The critical coupling of a confined well on the half-line

(a) A particle on the half-line is kept in 0 < x < 1, with ψ(0) = 0 and ∂ψ/∂n = −4ψ at x = 1. It has H = p² − λv, with ħ = 1 and v = x³. Enclose the coupling λ₁ above which it has a negative level.
(b) As in (a), with v = x⁴.

Bounds are rounded outwards (lower ones down, upper ones up), and β is rounded up. Gaps and percentages come from the rounded numbers as printed.

(a) Writing ψ = xf(x) makes f a radial function in 3 dimensions, with ∇²f = f″ + 2f′/x and weight x². The wall sets f′(1) = −5f(1). Let G invert f ↦ −∇²f; here Gxⁿ = ((n + 7)/5 − xⁿ⁺²)/((n + 2)(n + 3)). Then 1/λ₁ is the top eigenvalue of the positive Birman–Schwinger operator K = Gv. The trace of K is (Gv)(0) = 1/15, so λ₁ ≥ 15.

For f > 0 and g = Kf, −∇²g = vf, so Barta's inequality and the Rayleigh quotient of g give inf f/g ≤ λ₁ ≤ ∫vfg/∫vg². Integrals use ∫xⁿ = 1/(n + 3) with the weight.

With f = 1, vf = x³ and g = (1/30)h, where h = 2 − x⁵.
  (2 − x⁵)(f/g − 15) = 15x⁵ ≥ 0
  ∫vfh = 1/3 − 1/11 = 8/33
  ∫vh² = 2/3 − 4/11 + 1/16 = 193/528
So λ₁ ≥ 15 and λ₁ ≤ 30·(8/33)/(193/528) = 3840/193 < 19.8964.

With f = 2 − x⁵, vf = 2x³ − x⁸ and g = (1/330)h, where h = 35 − 22x⁵ + 3x¹⁰.
  (5 − x⁵)(7 − 3x⁵)(f/g − 132/7) = 594x⁵/7 − 396x¹⁰/7 = x⁵(1 − x)(396/7 + 396x/7 + 396x²/7 + 396x³/7 + 396x⁴/7) + 198x⁵/7 ≥ 0
  ∫vfh = 35/3 − 79/11 + 7/4 − 1/7 = 5629/924
  ∫vh² = 1225/6 − 140 + 347/8 − 44/7 + 9/26 = 221899/2184
So λ₁ ≥ 132/7 > 18.8571 and λ₁ ≤ 330·(5629/924)/(221899/2184) < 19.7866.

By the trace, K's other eigenvalues are at most 1/15 − 221899/4390620 ≤ 0.017 = β. This f has ∫vf² = 2/3 − 4/11 + 1/16 = 193/528, and Temple's inequality for K gives λ₁ ≥ (∫vfg − β∫vf²)/(∫vg² − β∫vfg) = (5629/304920 − 0.017·(193/528))/(221899/237837600 − 0.017·(5629/304920)) > 19.7794.

So 19.7794 ≤ λ₁ ≤ 19.7866, a gap of 0.036% of λ₁ itself. Numerically (uncertified) λ₁ ≈ 19.78407. On the same scale the lower bounds 15.0000, 15.0000, 18.8571 and 19.7794 miss it by 24%, 24%, 4.7% and 0.024%, and the upper bounds 19.8964 and 19.7866 by 0.57% and 0.013%.

(b) The trace of K is (Gv)(0) = 11/210, so λ₁ ≥ 210/11 > 19.090.

With f = 1, vf = x⁴ and g = (1/210)h, where h = 11 − 5x⁶.
  (11 − 5x⁶)(f/g − 19) = 1 + 95x⁶ ≥ 0
  ∫vfh = 11/7 − 5/13 = 108/91
  ∫vh² = 121/7 − 110/13 + 25/19 = 17532/1729
So λ₁ ≥ 19 and λ₁ ≤ 210·(108/91)/(17532/1729) = 11970/487 < 24.580.

By the trace, K's other eigenvalues are at most 11/210 − 487/11970 ≤ 0.012 = β. This f has ∫vf² = 1/7, and Temple's inequality for K gives λ₁ ≥ (∫vfg − β∫vf²)/(∫vg² − β∫vfg) = (18/3185 − 0.012·(1/7))/(487/2118025 − 0.012·(18/3185)) > 24.286.

So 24.286 ≤ λ₁ ≤ 24.580, a gap of 1.2% of λ₁ itself. Numerically (uncertified) λ₁ ≈ 24.4825. On the same scale the lower bounds 19.090, 19.000 and 24.286 miss it by 22%, 22% and 0.80%, and the upper by 0.40%.